Frustrating spins 1/2 on a ring of 4 diamonds

All 12 sites have spin s = 1/2. H = Σ J Sᵢ·Sⱼ over 20 bonds:
J = 1 on 1–2, 1–11, 2–3, 2–4, 4–5, 5–6, 5–7, 7–8, 7–9, 8–10, 9–10, 10–11, 11–12
J = x on 1–3, 1–12, 3–4, 4–6, 6–7, 8–9, 10–12
As x rises from 0, bound the first point x* at which the ground state's total spin changes.

Bounds are rounded outwards (lower ones down, upper ones up), and the intercepts and slopes of the states' lines are rounded up. Percentages come from the printed bounds.

Write H = A + xB. For x ≤ 0, Lieb–Mattis applies to the sublattices {1,3,4,6,7,10,12} and {2,5,8,9,11}, of spins 7×1/2 = 7/2 and 5×1/2 = 5/2, so S = 1. Let E be the lowest energy with S = 1, and F that of the other 6 sectors. Certified diagonalization (<0.1 s) gives, at x = 0:
S | multiplets | energy ≥ | slope ⟨B⟩ ≤
0 | 132 | −5.058 | 1.065
1 | 297 | −5.324 | 1.448
2 | 275 | −4.604 | 1.480
3 | 154 | −3.430 | 1.387
4 | 54 | −1.554 | 1.469
The 2 sectors left out have energy ≥ 0.716.

Split B into solvable pieces, with S(…) summing spins:
  S₃·S(1,4) ≥ −(1/2)×(1 + 1) = −1
  S₆·S(4,7) ≥ −(1/2)×(1 + 1) = −1; likewise S₁₂·S(1,10)
  S₈·S₉ ≥ −(1/2)×(1/2 + 1) = −0.75
So B ≥ −1 − 2×1 − 0.75 = −3.75. By Weyl, F ≥ −5.058 − 3.75x while E's state at x = 0 gives E ≤ −5.323 + 1.448x, so x* ≥ 0.265/5.198 ≥ 0.0509.

E and F are concave, so they lie above their chords and below their states' lines ⟨A⟩ + x⟨B⟩. The spin holds while one of E's lines is under F's chords, and has changed once one of F's lines is under E's chords. A coarse scan first finds the spin changed at x = 0.5, so start there.
x = 0.5: E ≥ −4.663 with line −5.192 + 1.059x, and F ≥ −4.773 (S = 0) with line −4.703 − 0.139x.
  −5.323 + 1.448x minus F's chord is −0.265 at 0 and 0.174 at 0.5, so x* ≥ 0.5×0.265/0.439 ≥ 0.30.
  −4.703 − 0.139x minus E's chord is 0.621 at 0 and −0.1095 at 0.5, so x* ≤ 0.5×0.621/0.7305 ≤ 0.43.
x = 0.4: E ≥ −4.779 with line −5.269 + 1.228x, and F ≥ −4.767 (S = 0) with line −4.768 + 0.006x.
  [0, 0.4] is safe: at worst, at 0.4, −4.777 < −4.767.
  −5.269 + 1.228x minus F's chord is −0.0108 at 0.4 and 0.118 at 0.5, so x* ≥ 0.4 + 0.1×0.0108/0.1288 ≥ 0.4083.
  −4.768 + 0.006x minus E's chord is 0.0134 at 0.4 and −0.102 at 0.5, so x* ≤ 0.4 + 0.1×0.0134/0.1154 ≤ 0.4117.
x = 0.413: E ≥ −4.7623 with line −5.2627 + 1.2117x, and F ≥ −4.7662 (S = 0) with line −4.7606 − 0.0131x.
  −5.2627 + 1.2117x minus F's chord is −0.01102 at 0.4 and 0.0039321 at 0.413, so x* ≥ 0.4 + 0.013×0.01102/0.0149521 ≥ 0.4095.
  −4.7606 − 0.0131x minus E's chord is 0.01316 at 0.4 and −0.0037103 at 0.413, so x* ≤ 0.4 + 0.013×0.01316/0.0168703 ≤ 0.4102.

So 0.4095 ≤ x* ≤ 0.4102. The width is 0.17% of the lower end, and Weyl's bound reached 12% of that end. To first order in x, S = 0 would cross at (−5.058 + 5.324)/(1.448 − 1.065) ≈ 0.695. Classical spins start to cant near 0.333. Further diagonalization finds a ground state with S = 0 at x = 0.411, 0.5 and 1; S = 1 at x = 1.5, 2, 3, 5 and 10.